Quantum bond vibrations in an acyclic C₁₄H₁₆ skeleton

In a Su–Schrieffer–Heeger model without Coulomb terms, 14 π electrons in all, each of spin ½, move on 14 carbon atoms, bonded along 1–2–3–4–5–6–7–8–9–10–11, 5–13–14, 7–12. The one-electron matrix h has −t on each of the 13 bonds, and each t is the coordinate of its own untruncated oscillator, with the potential (t − 1)²/κ and the quantum ω. In units of an unstrained bond's hopping, κ = 1 and ω = 0.1. Enclose the ground energy E, counted from the free oscillators' zero-point energy.

Bounds are rounded outwards (lower ones down, upper ones up), and both terms of a bond's energy are rounded so as to lower it. The tables' gaps come from the printed numbers.

At t = 1, det(x + h) = x¹⁴ − 13x¹² + 64x¹⁰ − 150x⁸ + 172x⁶ − 89x⁴ + 18x² − 1. The occupied Hückel levels are −2.141, −1.822, −1.518, −1.335, −0.798, −0.536, −0.296, which before rounding give −16.891. A Lewis structure that doubles 1–2, 3–4, 5–6, 7–12, 8–9, 10–11, 13–14, at t = 2, gives E ≤ −7·3 = −21.

At any geometry the electrons' energy is at least −tr|X|, with X = h − μ, and tr|X| ≤ tr(A + XA⁻¹X)/2 for every matrix A > 0. That is quadratic in the t's, so H lies above a set of softened harmonic oscillators. For μ = 0 and a diagonal A, each atom adds −A/2. A bond gains −ct², with c the mean of 1/A on its two atoms, and its ground energy is −c/(1 − κc) + (ω/2)(√(1 − κc) − 1).
A = 2.4, as in McClelland's bound, gives E ≥ −14·1.2 − 13(0.7143 + 0.0119) = −26.2406. Better, take A = 1.9 on the four atoms with one bond, 2.4 on the eight atoms with two bonds and 2.9 on the two atoms with three bonds:
three bonds of type 1–2: c = 215/456, 1 − κc = 241/456, energy −0.8922 − 0.0137
one bond of type 1–3: c = 240/551, 1 − κc = 311/551, energy −0.7718 − 0.0125
four bonds of type 2–2: c = 5/12, 1 − κc = 7/12, energy −0.7143 − 0.0119
five bonds of type 2–3: c = 265/696, 1 − κc = 431/696, energy −0.6149 − 0.0107
So E ≥ −(4·1.9 + 8·2.4 + 2·2.9)/2 − 3·0.9059 − 1·0.7843 − 4·0.7262 − 5·0.6256 = −25.8348.

From above, relaxing the bonds to t = 1 + κp, with p the bond order, moves the levels to −3.35, −2.94, −2.54, −2.24, −1.60, −1.21, −0.81, at an elastic cost of 6.351. From the unrounded levels, that determinant gives E ≤ −23.040, and mixing in states with one phonon and one electron–hole pair gives E ≤ −23.081 (20 ms). The unrounded levels' HOMO–LUMO gap goes from 0.591 to 1.612. The tables give upper minus lower bound relative to the upper bound's gain over Hückel, here 6.190. The choice A = |X|, with μ at the Fermi level, makes the inequality exact at one geometry. At the relaxed one its diagonal is 1.80, 2.28, 2.12, 2.13, 2.42, 1.99, 2.55, 2.12, 2.15, 2.28, 1.81, 1.63, 2.26, 1.83. The first two rows are worked above, and each later bound is a separate certificate with a full matrix A.
A | E ≥ | gap
a number | −26.2406 | 51%
by number of bonds | −25.8348 | 44%
|X| with every t ≈ 1.64 | no bound: the oscillators are unstable | undefined
|X| at the relaxed geometry | −23.273 | 3.1%
optimized (5 ms) | −23.271 | 3.1%

At the relaxed geometry the comparison potential touches the true one and is convex, so for classical nuclei that geometry is the global minimum (to 10⁻⁶ in energy). The optimized A leaves frequencies of 0.46, 0.51, 0.55, 0.56, 0.59, 0.62, 0.64, 0.69, 0.73, 0.76, 0.77, 0.78, 0.79 times ω. Against the determinant it loses 0.231, 1.0% of that in the potential's minimum and 99.0% in zero-point energy, while the phonon admixture gains 0.041. Uncertified:
bonds | Hückel p | relaxed t | mean t in the lower bound
1–2 | 0.87 | 1.93 | 1.92
2–3 | 0.49 | 1.35 | 1.36
3–4 | 0.78 | 1.88 | 1.85
4–5 | 0.47 | 1.36 | 1.37
5–6 | 0.70 | 1.82 | 1.80
5–13 | 0.42 | 1.32 | 1.33
6–7 | 0.46 | 1.36 | 1.37
7–8 | 0.43 | 1.33 | 1.33
7–12 | 0.76 | 1.87 | 1.85
8–9 | 0.80 | 1.89 | 1.87
9–10 | 0.48 | 1.35 | 1.35
10–11 | 0.88 | 1.94 | 1.93
13–14 | 0.90 | 1.94 | 1.93

one change | range of relaxed t | E ≥, relaxed A | E ≥, optimized A | E ≤ | gap
ω = 0.03 | as above | −23.111 | −23.110 | −23.053 | 0.93%
ω = 0.3 | as above | −23.738 | −23.717 | −23.155 | 9.0%
ω = 0.5 | as above | −24.203 | −24.148 | −23.220 | 15%
ω = 1 | as above | −25.366 | −25.167 | −23.356 | 28%
κ = 0.1 | 1.04 to 1.09 | −17.522 | −17.522 | −17.492 | 5.0%
κ = 0.2 | 1.08 to 1.18 | −18.154 | −18.154 | −18.098 | 4.6%
κ = 0.3 | 1.12 to 1.27 | −18.787 | −18.786 | −18.708 | 4.3%
κ = 1.2 | 1.37 to 2.14 | −24.575 | −24.572 | −24.362 | 2.8%
κ = 1.5 | 1.43 to 2.44 | −26.543 | −26.540 | −26.304 | 2.5%